Casimir inequalities for a spin-½ Heisenberg strip with four sites, one square and one pentagon per cell

Each cell n ∈ ℤ has spins aₙ, bₙ, cₙ and dₙ of length ½ (ħ = 1), and

H = Σₙ [aₙ·bₙ + aₙ·cₙ + bₙ·dₙ + bₙ·aₙ₊₁ + cₙ·bₙ₊₁ + dₙ·cₙ₊₁].

Bound the ground-state energy per cell, e, in exact rationals by adding angular momenta.

Bounds and percentage ranges are rounded outwards (lower ends down, upper ends up). The gap and percentages come from the printed bounds.

Averaged over n, let x = ⟨aₙ·bₙ⟩, y = ⟨aₙ·cₙ⟩, z = ⟨bₙ·dₙ⟩, u = ⟨bₙ·aₙ₊₁⟩, v = ⟨cₙ·bₙ₊₁⟩ and w = ⟨dₙ·cₙ₊₁⟩, so that e = x + y + z + u + v + w. A block here is two groups of spins, with one coupling inside each and one between them. The pairs in a group of total length A add up to [A(A + 1) − Σs(s + 1)]/2, and groups of lengths A ≥ B have a scalar product in [−B(A + 1), AB]. A block's lowest level is a linear inequality on the means, and a linear program combines these.

Single bonds give x ≥ −3/4, y ≥ −3/4, z ≥ −3/4, u ≥ −3/4, v ≥ −3/4 and w ≥ −3/4, so e ≥ −3/4 − 3/4 − 3/4 − 3/4 − 3/4 − 3/4 = −9/2 = −4.5.

Blocks of three spins:
- b₁·(a₁ + a₂) ≥ −½×(1 + 1), so x + u ≥ −1 (the last optimum had −3/2).
- c₁·(a₁ + b₂) ≥ −½×(1 + 1), so y + v ≥ −1 (was −3/2).
- d₁·(b₁ + c₂) ≥ −½×(1 + 1), so z + w ≥ −1 (was −3/2).
Then e = (x + u) + (y + v) + (z + w) ≥ −1 − 1 − 1 = −3. An optimal point is x = −1/2, y = −1/2, z = −1/2, u = −1/2, v = −1/2, w = −1/2.

Blocks of four spins:
- b₁·(a₁ + d₁ + a₂) ≥ −½×(3/2 + 1), so x + z + u ≥ −5/4 (was −3/2).
- c₂·(d₁ + a₂ + b₃) ≥ −½×(3/2 + 1), so y + v + w ≥ −5/4 (was −3/2).
Then e = (x + z + u) + (y + v + w) ≥ −5/4 − 5/4 = −5/2 = −2.5. An optimal point is x = −1/4, y = −3/4, z = −3/4, u = −1/4, v = −1/4, w = −1/4. Such blocks of five or six gain nothing in x, y, z, u, v and w alone.

All two-group blocks of up to six among seven consecutive spins (ordered a₁, b₁, c₁, d₁, a₂, …), with 24 unknowns, give e ≥ −2.3618 from 22 inequalities, a separate certificate that is not printed.

From above, take products of blocks in which two groups at full length are coupled to their least total spin. The projection theorem gives the moments, and a bond between blocks has their product. Periods of 1 and 2 cells were searched.
- Single spins, repeated every cell: point a₁, d₁ up and b₁, c₁ down. Then x = −1/4, y = −1/4, z = −1/4, u = −1/4, v = 1/4 and w = −1/4, so e ≤ −1.
- Pairs, repeated every cell: couple a₁ with b₁ to a singlet, so that ⟨a₁·b₁⟩ = −3/4; likewise d₁ with c₂. Then x = −3/4, y = 0, z = 0, u = 0, v = 0 and w = −3/4, so e ≤ −3/2 = −1.5.
- Up to five spins, repeated every cell: couple b₁ + c₂ (spin 1) with d₁ + a₂ (spin 1) to a singlet, so that, for example, ⟨b₁·d₁⟩ = −1/2. Then x = 0, y = −1/2, z = −1/2, u = −1/2, v = 0 and w = −1/2, so e ≤ −2.

Numerically, weighted clusters of 13 spins certify e ≥ −2.193 (0.8 s for the best cluster tried), and a matrix-product state of bond dimension 32 certifies e ≤ −2.149 (1 s). The gap between the rational bounds −2.3618 (from all two-group blocks) and −2 is 0.362, about 17% of |e| ≈ 2.149. By the numerical bounds, the rational lower bound's own error is 46 to 59% of that gap.

The matrix-product state has x = −0.130, y = −0.463, z = −0.461, u = −0.450, v = −0.171 and w = −0.475 (uncertified). Its excess over −5/2 is the sum of each inequality's slack times its multiplier:

inequality | slack | multiplier | product
x + z + u ≥ −5/4 | 0.209 | 1 | 0.209
y + v + w ≥ −5/4 | 0.141 | 1 | 0.141

These products, from the rounded means, add up to 0.350.

With coupling J on the w bonds, e = x + y + z + u + v + Jw. Leaving out the uncoupled pairs, the inequalities above give:

J | optimal x, y, z, u, v, w | e ≥
0 to 1 | −1/4, −3/4, −3/4, −1/4, −1/4, −1/4 | −9/4 − (1/4)J
1 to 4 | −1/4, −1/4, −1/4, −3/4, −1/4, −3/4 | −7/4 − (3/4)J